Temple and Lehmann bounds for a linear potential with an exponential centre in the p wave

In the continuum in three dimensions, H = −∇² + V(r) (ħ = 1, mass ½), with V(r) = r − 2e^(−3r). Bound the lowest level E with ℓ = 1, using N-term polynomials in r times r² e^(−r) or in r² times r² e^(−0.25r²) as reduced radial functions. Errors are relative to the kinetic energy.

Bounds are rounded outwards (lower ones down, upper ones up), and Temple's parameter ρ is rounded down. Errors and the gap come from the printed numbers.

Temple's bound, E ≥ ⟨H⟩ − σ²/(ρ − ⟨H⟩) with σ² = ⟨H²⟩ − ⟨H⟩², follows from (H − E)(H − ρ) ≥ 0. It needs a ρ above ⟨H⟩ and no higher than the rest of this sector's spectrum. Interval arithmetic shows V + 2/r² ≥ 8.1492 + 0.05292621/sinh²(0.19r) − 6.965856 sech²(0.19r). That Pöschl–Teller potential, a constant plus α²s(s − 1)/sinh²(αr) − α²b(b + 1) sech²(αr) with α = 0.19, s = 1.81 and b = 13.4, adds −α²(b − s − 2n)² to that constant for n nodes. It therefore has its second level at 8.1492 − (0.19·9.59)² ≈ 4.829, so take ρ = 4.82. For reference, node counting gives 3.3443093 < E < 3.3443094, with a kinetic energy near 1.14. The tables give the N-term Ritz upper bound, that state's variance and Temple bound, and Lehmann's lower bound. Brackets give errors from the middle of the node count's interval.

For u = r² e^(−r), Hu/u = 4/r − 1 + r − 2e^(−3r). ⟨1/r⟩ = 1/2 = 0.5, ⟨r⟩ = 5/2 = 2.5 and ⟨e^(−3r)⟩ = 32/3125 = 0.01024, so ⟨H⟩ ≈ 3.47952. The square is 16/r² − 8/r + 9 − 2r + r² − 16e^(−3r)/r + 4e^(−3r) − 4r e^(−3r) + 4e^(−6r), so ⟨H²⟩ ≈ 5.33333 − 4.00000 + 9.00000 − 5.00000 + 7.50000 − 0.20480 + 0.04096 − 0.04096 + 0.00391 ≈ 12.63244 and σ² ≈ 0.52538. Temple subtracts 0.52538/1.3405 ≈ 0.3919.
With u normalized and ru added, the matrices of 1, H and H² are S ≈ [[1, 2.5], [2.5, 7.5]], H ≈ [[3.47952, 8.97952], [8.97952, 29.7254]] and G ≈ [[12.6324, 33.3085], [33.3085, 125.234]]. From the unrounded entries, Ritz's equation is λ² − 8.73938λ + 18.2387 ≈ 0. Lehmann's bound, the best Temple bound in the span, is the root below ρ of det(G − ρH − λ(H − ρS)), here λ² − 12.8284λ + 30.3728 ≈ 0.
N | Ritz | its σ² | its Temple bound | Lehmann
1 | 3.48 (12%) | 0.525 | 3.08 (23%) | 3.08 (23%)
2 | 3.45 (9.3%) | 0.675 | 2.95 (35%) | 3.13 (19%)
3 | 3.3863 (3.7%) | 0.210 | 3.23 (10%) | 3.318 (2.3%)
4 | 3.3495 (0.46%) | 0.0381 | 3.323 (1.9%) | 3.3347 (0.84%)
6 | 3.3463 (0.17%) | 0.0252 | 3.329 (1.3%) | 3.3414 (0.26%)
8 | 3.344382 (0.0064%) | 0.00204 | 3.3429 (0.12%) | 3.34375 (0.049%)
At N = 8 (50 ms), the Ritz state's innermost 1% of probability carries 73% of σ², and its outermost 1% carries 12%. The node count's ρ = 4.86 would take Lehmann's bound to 3.34386 (0.039%).

For u = r² e^(−0.25r²), Hu/u = 2.5 + r − 0.25r² − 2e^(−3r). ⟨r⟩ = 8√2/(3√π) ≈ 2.1276922, ⟨r²⟩ = 5 and ⟨e^(−3r)⟩ ≈ 0.0088993975, so ⟨H⟩ ≈ 3.3598934. The square is 6.25 + 5r − 0.25r² − 0.5r³ + 0.0625r⁴ − 10e^(−3r) − 4r e^(−3r) + r²e^(−3r) + 4e^(−6r), so ⟨H²⟩ ≈ 6.25000000 + 10.63846081 − 1.25000000 − 6.38307649 + 2.18750000 − 0.08899397 − 0.04107863 + 0.01368802 + 0.00229393 ≈ 11.3287937 and σ² ≈ 0.039910. Temple subtracts 0.039910/1.4601 ≈ 0.02733.
Adding r²u gives S ≈ [[1, 5], [5, 35]], H ≈ [[3.35989, 16.4888], [16.4888, 130.811]] and G ≈ [[11.3288, 54.1488], [54.1488, 509.564]]. From the unrounded entries, Ritz's equation is λ² − 8.351941λ + 16.76310 ≈ 0. Lehmann's is λ² − 9.424595λ + 20.30261 ≈ 0.
N | Ritz | its σ² | its Temple bound | Lehmann
1 | 3.360 (1.4%) | 0.0399 | 3.332 (1.1%) | 3.332 (1.1%)
2 | 3.3541 (0.86%) | 0.0346 | 3.330 (1.3%) | 3.332 (1.1%)
3 | 3.34490 (0.052%) | 0.00538 | 3.3412 (0.27%) | 3.3415 (0.25%)
4 | 3.34485 (0.047%) | 0.00488 | 3.3415 (0.25%) | 3.3416 (0.24%)
6 | 3.34444 (0.011%) | 0.00186 | 3.3431 (0.11%) | 3.3432 (0.097%)
8 | 3.344357 (0.0042%) | 0.000980 | 3.34369 (0.054%) | 3.34371 (0.053%)
At N = 8 (1.4 s), the Ritz state's innermost 1% of probability carries 63% of σ², and its outermost 1% carries 5%.

With ρ = 4.82, the tables give at best 3.34375 ≤ E ≤ 3.344357, a gap of 0.053%.